The order of the low levels of BHeH⁶⁺ (isosceles triangle with apex angle 120°, R = 1 bohr)

Two electrons move in the continuum around fixed nuclei: B and H are each a distance R from He, at an angle of 120°, where R = 1. In atomic units Ĥ = h₁ + h₂ + 1/r₁₂, with h = −∇²/2 − 5/r_B − 2/r_He − 1/r_H. Energies omit the nuclear repulsion, 2/1 + 10/1 + 5/1.732 ≈ 14.887. The point group is Cs, with B at (0.45, 0, 0), He at (−0.52, −0.24, 0) and H at (−1.21, 0.48, 0). Levels are numbered 1¹A′, 2¹A′, … in each sector. How much of their order can be proved?

Bounds are rounded outwards (lower ones down, upper ones up). Gaps come from the printed numbers.

The states of h below −2.64 are counted by the eigenvalues above 1 of its Birman–Schwinger kernel. Expanding that in 1518 Sturmians, with a bound on the rest, shows that eigenvalue number 14 is at most 0.968, so there are only 13: 9×a′ + 4×a″. Gaussian orbitals |i⟩ approximate those, and 5×a′ + 2×a″ more allow for correlation. Bounds on their residuals prove h ≥ Σ eᵢ|i⟩⟨i| − 2.64(1 − P), where P projects on all 20. These are the main ones used below, with their radius about the centre of charge, their mean inverse distance from each kind of centre (which shows where they sit) and their e:

orbital | √⟨r²⟩ | ⟨1/r_B⟩ | ⟨1/r_He⟩ | ⟨1/r_H⟩ | e
1a′ | 0.556 | 4.98 | 1.02 | 0.58 | −15.104
2a′ | 0.784 | 1.26 | 2.36 | 0.97 | −7.579
3a′ | 1.02 | 1.29 | 0.97 | 0.71 | −5.490
1a″ | 1.01 | 1.33 | 0.95 | 0.60 | −5.423
4a′ | 1.4 | 1.33 | 0.67 | 0.48 | −4.830
5a′ | 1.3 | 1.00 | 1.05 | 1.30 | −4.217

Without repulsion a configuration has its bare energy, the sum of its e. A state with an electron outside P is only known to lie above −15.104 − 2.64 = −17.744, a ceiling on every bound from these orbitals. Bazley's projection restores part of the repulsion: by Cauchy–Schwarz, 1/r₁₂ is at least the operator that is (Q r₁₂ Q)⁻¹ on a set Q of configurations and 0 elsewhere, so that replacement lowers every level. Here Q holds all 400 products, and the true Ĥ in the same space gives upper bounds (10 s). Each gap is relative to the level's distance below the one-electron ion at −15.101.

level | leading configuration (uncertified) | its bare energy | lower | upper | gap
1¹A′ | (1a′)² 98% | −15.104 − 15.104 = −30.208 | −27.554 | −27.238 | 2.6%
1³A′ | 1a′ 2a′ 99% | −15.104 − 7.579 = −22.683 | −21.656 | −21.634 | 0.34%
2¹A′ | 1a′ 2a′ 97% | −15.104 − 7.579 = −22.683 | −21.530 | −21.464 | 1.0%
2³A′ | 1a′ 3a′ 96% | −15.104 − 5.490 = −20.594 | −19.524 | −19.491 | 0.75%
3¹A′ | 1a′ 3a′ 93% | −15.104 − 5.490 = −20.594 | −19.441 | −19.378 | 1.5%
1³A″ | 1a′ 1a″ 97% | −15.104 − 5.423 = −20.527 | −19.423 | −19.388 | 0.82%
1¹A″ | 1a′ 1a″ 95% | −15.104 − 5.423 = −20.527 | −19.329 | −19.258 | 1.7%
3³A′ | 1a′ 4a′ 98% | −15.104 − 4.830 = −19.934 | −18.948 | −18.892 | 1.5%
4¹A′ | 1a′ 4a′ 95% | −15.104 − 4.830 = −19.934 | −18.844 | −18.715 | 3.6%
4³A′ | 1a′ 5a′ 95% | −15.104 − 4.217 = −19.321 | −18.543 | −18.487 | 1.7%
5¹A′ | 1a′ 5a′ 91% | −15.104 − 4.217 = −19.321 | −18.470 | −18.352 | 3.6%

The same calculation puts every other level at −18.050 or above, so exactly 6·1 + 5·3 = 21 states lie lower, counting each level's spin and spatial degeneracy. The proved order is 1¹A′ < 1³A′ < 2¹A′ < 2³A′ < {3¹A′, 1³A″} < 1¹A″ < 3³A′ < 4¹A′ < 4³A′ < 5¹A′, with overlapping enclosures in braces.

Separate Temple–Lehmann bounds with correlated Gaussians narrow 1¹A′ to [−27.2546407, −27.2545752], 1³A′ to [−21.637536, −21.637196], 2¹A′ to [−21.4736, −21.4724] and 1³A″ to [−19.39554, −19.39444].

Where one configuration makes up at least half of both a triplet and a singlet of the same symmetry, the best of these enclosures test Hund's rule. The means are those of the pure configuration in each spin:

configuration | levels | ⟨r₁₂⟩ | ⟨1/r₁₂⟩ | singlet − triplet | lower level
1a′ 2a′ | 1³A′, 2¹A′ | 1.07, 1.02 | 1.07, 1.27 | [0.163596, 0.165136] | triplet
1a′ 3a′ | 2³A′, 3¹A′ | 1.03, 0.978 | 1.16, 1.34 | [0.050, 0.146] | triplet
1a′ 1a″ | 1³A″, 1¹A″ | 1.01, 0.946 | 1.19, 1.38 | [0.06544, 0.13754] | triplet
1a′ 4a′ | 3³A′, 4¹A′ | 1.12, 1.09 | 1.07, 1.29 | [0.048, 0.233] | triplet
1a′ 5a′ | 4³A′, 5¹A′ | 1.52, 1.49 | 0.846, 0.983 | [0.017, 0.191] | triplet